Barta's bound for the Heisenberg model on an 18-site fragment of the simple cubic lattice

For 18 spins 1/2, H = Σ Sᵢ·Sⱼ over 28 bonds: 1–2, 1–6, 2–7, 3–4, 3–6, 4–7, 5–6, 5–8, 5–11, 6–7, 6–9, 6–12, 7–10, 7–13, 8–9, 8–14, 9–10, 9–15, 10–16, 11–12, 11–14, 12–13, 12–15, 13–16, 14–15, 15–16, 15–17, 15–18. Bound the lowest energy E with total Sᶻ = 1, and the step from E to the lowest energy with Sᶻ = 2.

Bounds are rounded outwards (lower ones down, upper ones up) unless marked “about”. Errors and the step's range come from the printed bounds.

Rotating the sublattice {2,4,6,8,10,11,13,15} by π about z (Marshall) makes every exchange element −1/2, so E ≥ min Hψ/ψ for any ψ > 0 on the 43,758 configurations with 8 spins down. By Lieb–Mattis the ground state has spin (10 − 8)/2 = 1, so E is its energy. If a counts antiparallel bonds, ψ = 1 has Hψ/ψ = 7 − a. As a is at most 28 and averages 28×2×8×10/(18×17) = 2240/153, −21 ≤ E ≤ −7.640.

Take ψ = tᵃ with t = 1.23. Exchanging an antiparallel bond's spins adds −½t^(the change in a) to the diagonal energy. The worst configuration at 11 of the 22 values of a:
a | configurations | down spins of the worst | Hψ/ψ
28 | 1 | {2,4,6,8,10,11,13,15} | −7 − ½(2t⁻² + 6t⁻⁴ + 8t⁻⁵ + 4t⁻⁶ + 3t⁻⁷ + 4t⁻⁸ + t⁻⁹) ≥ −11.782
25 | 8 | {1,5,7,9,12,14,16,17} | −5.5 − ½(t⁻² + 2t⁻³ + 7t⁻⁴ + 8t⁻⁵ + 6t⁻⁶ + t⁻⁷) ≥ −10.302
23 | 45 | {1,3,7,8,10,11,13,15} | −4.5 − ½(t + 2 + 4t⁻¹ + 6t⁻² + 2t⁻³ + 2t⁻⁴ + 2t⁻⁵ + 2t⁻⁶ + 2t⁻⁷) ≥ −11.578
21 | 288 | {2,3,7,8,10,11,13,15} | −3.5 − ½(t⁵ + 2t² + t + 2t⁻¹ + 5t⁻² + 2t⁻³ + 2t⁻⁴ + 2t⁻⁵ + 2t⁻⁶ + 2t⁻⁷) ≥ −11.355
19 | 1373 | {2,4,5,6,9,14,15,16} | −2.5 − ½(2t² + 3t + 4 + 4t⁻¹ + 6t⁻²) ≥ −11.467
17 | 4172 | {2,4,8,9,11,12,15,16} | −1.5 − ½(2t⁴ + 6t + 6 + t⁻¹ + 2t⁻²) ≥ −11.547
15 | 7179 | {1,3,5,6,9,14,15,16} | −0.5 − ½(t⁷ + t⁴ + 4t² + 3t + 3 + t⁻¹ + 2t⁻²) ≥ −11.213
13 | 6112 | {1,2,4,8,9,14,15,16} | 0.5 − ½(5t⁴ + t³ + t² + 4t + 2) ≥ −10.370
11 | 2258 | {1,5…10,17} | 1.5 − ½(2t⁶ + 4t⁴ + t³ + t² + t + 1 + t⁻¹) ≥ −9.749
9 | 414 | {2,8,9,10,14,15,16,17} | 2.5 − ½(t⁸ + t⁶ + 4t⁴ + t³ + t + 1) ≥ −8.475
7 | 23 | {1,2,4,7,10,13,16,17} | 3.5 − ½(t⁷ + 3t⁵ + t⁴ + t³ + t²) ≥ −5.684
The other values of a give at least −11.710, so E ≥ −11.782. Raising t worsens the row a = 17, and lowering it a = 28. Numerically, those values of a hold 7.6% and 13% of the true state's weight.

For comparison, H is the sum of the stars of 2, 3 and 6 bonds around {2,4,6,8,10,11,13,15}, with the minima −(2 + 2)/4, −(3 + 2)/4 and −(6 + 2)/4, so E ≥ −2×1 − 4×1.25 − 2×2 = −11.

The eigenvector certifies −10.03107 ≤ E ≤ −10.03106. Barta's and Rayleigh's bounds, each optimized, with parameters counted after symmetry and errors relative to that upper end:
  tᵃ (1 parameter, 0.1 s): −11.723 (17%) and −9.405 (6.2%)
  a factor per bond and site (27 parameters, 0.9 s): −10.902 (8.7%) and −9.802 (2.3%)
  + pairs at distance 2 (55 parameters, 2 s): −10.678 (6.4%) and −9.917 (1.1%)
  + all pairs (75 parameters, 6 s): −10.551 (5.2%) and −9.950 (0.81%)
Rayleigh's best t is about 1.321, and at its unrounded value Barta's bound is about −15.0.

With 7 spins down, such functions give [−9.963, −9.349]. So by them alone the step lies between −9.963 + 9.95 = −0.013 and −9.349 + 10.551 = 1.202, which doesn't even show its sign. That sector's eigenvector certifies [−9.40409, −9.40408], and the two eigenvectors narrow the difference to [0.62697, 0.62699].